Contact forces on a line: energy bounds for AAAABB with masses 2 : 1

Particles on a continuous line, at zero total momentum, have H = Σpᵢ²/2mᵢ − Σgᵢⱼ δ(xᵢ − xⱼ), with ħ = 1, masses m_A = 2 and m_B = 1, and couplings g_AA = 3, g_AB = 1 and g_BB = 0. Like particles are bosons. Bound the bottom E of the spectrum of AAAABB, and test its stability.

Bounds given as decimals are rounded outwards (lower ones down, upper ones up), and decimal values of ε down. Percentages come from the printed numbers.

Pairs. If the kinetic energy is shared out as Σaᵢⱼpᵢⱼ², with pᵢⱼ conjugate to xᵢ − xⱼ, each attractive pair contributes at least −g²/4a. With μ the reduced mass, the naive a = 1/(10μ) drops the pairs' overall motion, and Hall and Post's a = (mᵢ + mⱼ)/(2μΣm) does not. Their optimized version also mixes spectators' momenta into each pᵢⱼ (particles are numbered alphabetically). Percentages are gaps to the best upper bound, relative to its size.
The attractive pairs AA and AB get a = (1/10, 3/20) and E ≥ 6 × (−45/2) + 8 × (−5/3) = −445/3 (169%), or a = (1/5, 9/40) and E ≥ 6 × (−45/4) + 8 × (−10/9) = −1375/18 (38%). With p₁₂ = (p₁ − p₂)/2 and p₁₅ = (p₁ − p₅)/2 + (13/34)(p₂ + p₃ + p₄) + (49/136)p₆, the shares can be a = (0.24533, 0.16840), rounded down, and E ≥ −66.91 (21%).

Orderings. Cut space into the orderings of the particles, and split each contact's g into shares y and y′ for the two orderings that meet there. In one ordering, give the particles numbers u that step up by y from left to right. Completing the squares |∂ᵢΨ + 2mᵢuᵢΨ|², with Σmu shifted to 0, absorbs those shares and leaves the energy ε = −2[Σmu² − (Σmu)²/Σm], so E ≥ min ε. One choice is y = g/2. Another is Barta's, 2mᵢuᵢ = −∂ᵢ ln ψ for ψ = exp(−Σκᵢⱼ|xᵢ − xⱼ|) with κ = μg, and then ε is ψ's local energy. Mirror images are counted together.
Here κ = 3 (AA), 2/3 (AB) and 0 (BB).
ordering | ε for y = g/2 | 2mu from ψ | its ε
AAAABB | −346/5 | −31/3, −13/3, 5/3, 23/3, 8/3, 8/3 | −485/9
AAABAB | −49 | −31/3, −13/3, 5/3, 4/3, 9, 8/3 | −511/9
AAABBA | −214/5 | −31/3, −13/3, 5/3, 4/3, 4/3, 31/3 | −545/9
AABAAB | −181/4 | −31/3, −13/3, 0, 3, 9, 8/3 | −517/9
AABABA | −29 | −31/3, −13/3, 0, 3, 4/3, 31/3 | −551/9
AABBAA | −34 | −31/3, −13/3, 0, 0, 13/3, 31/3 | −565/9
ABAAAB | −54 | −31/3, −4/3, −3, 3, 9, 8/3 | −503/9
ABAABA | −141/4 | −31/3, −4/3, −3, 3, 4/3, 31/3 | −179/3
BAAAAB | −301/4 | −8/3, −9, −3, 3, 9, 8/3 | −469/9
Halving is limited by BAAAAB, where u = (0, 1/2, 2, 7/2, 5, 11/2) and E ≥ −2[453/4 − (55/2)²/10] = −301/4 (36%). Barta's choice is limited by AABBAA, and gives E ≥ −565/9 (14%).

Best shares. Maximizing min ε, with y + y′ ≥ g at each contact, is a convex problem, whose solution is rounded here. The last column compares its multipliers with the orderings' probabilities in the best one-term trial state shown below, each rounded so that they add up to 1.
ordering | y | ε | probability
AAAABB | 1.5, 1.5, 1.5, −0.462, 0 | −55.24 | 0.266 / 0.271
AAABAB | 1.5, 1.5, 0.236, 1.462, −0.632 | −55.22 | 0.132 / 0.124
AAABBA | 1.5, 1.5, 0.262, 0, 1.632 | −55.23 | 0.042 / 0.032
AABAAB | 1.5, 0.942, 0.764, 1.5, −0.656 | −55.26 | 0.117 / 0.110
AABABA | 1.5, 0.962, 0.738, 0.05, 1.656 | −55.25 | 0.037 / 0.028
AABBAA | 1.5, 0.95, 0, 0.95, 1.5 | −55.24 | 0.015 / 0.011
ABAAAB | 1.651, 0.058, 1.5, 1.5, −0.668 | −55.23 | 0.144 / 0.138
ABAABA | 1.668, 0.038, 1.5, 0.038, 1.668 | −55.24 | 0.023 / 0.018
BAAAAB | −0.651, 1.5, 1.5, 1.5, −0.651 | −55.23 | 0.224 / 0.268
So E ≥ −55.26, and with six decimals in y, E ≥ −55.230 (0.083%, 0.1 s).

Upper bounds. The state exp(−Σ c × gap between neighbours) is continuous if each rate c depends only on the two groups that the gap separates, and an ordering then has weight Π1/c, as does its mirror image.
Barta's ψ has c = 31/3 (A|AAABB), 8/3 (B|AAAAB), 44/3 (AA|AABB), 35/3 (AB|AAAB), 16/3 (BB|AAAA), 13 (AAA|ABB) and 44/3 (AAB|AAB), and the weighted mean of its ε gives E ≤ −55.06. A sum of six such terms gives −55.184 (2.8 s).

Result. The same method bounds the fragments, whose energies are the break-up thresholds. For the whole cluster, −55.230 ≤ E ≤ −55.184. The thresholds obey E(AAAAB) ≥ −50.092, E(AAAA) + E(BB) ≥ −45.000, E(AAABB) ≥ −23.797 and E(AAAB) + E(AB) ≥ −21.213, and the rest are no lower than the last, so AAAABB is stable by at least 5.0.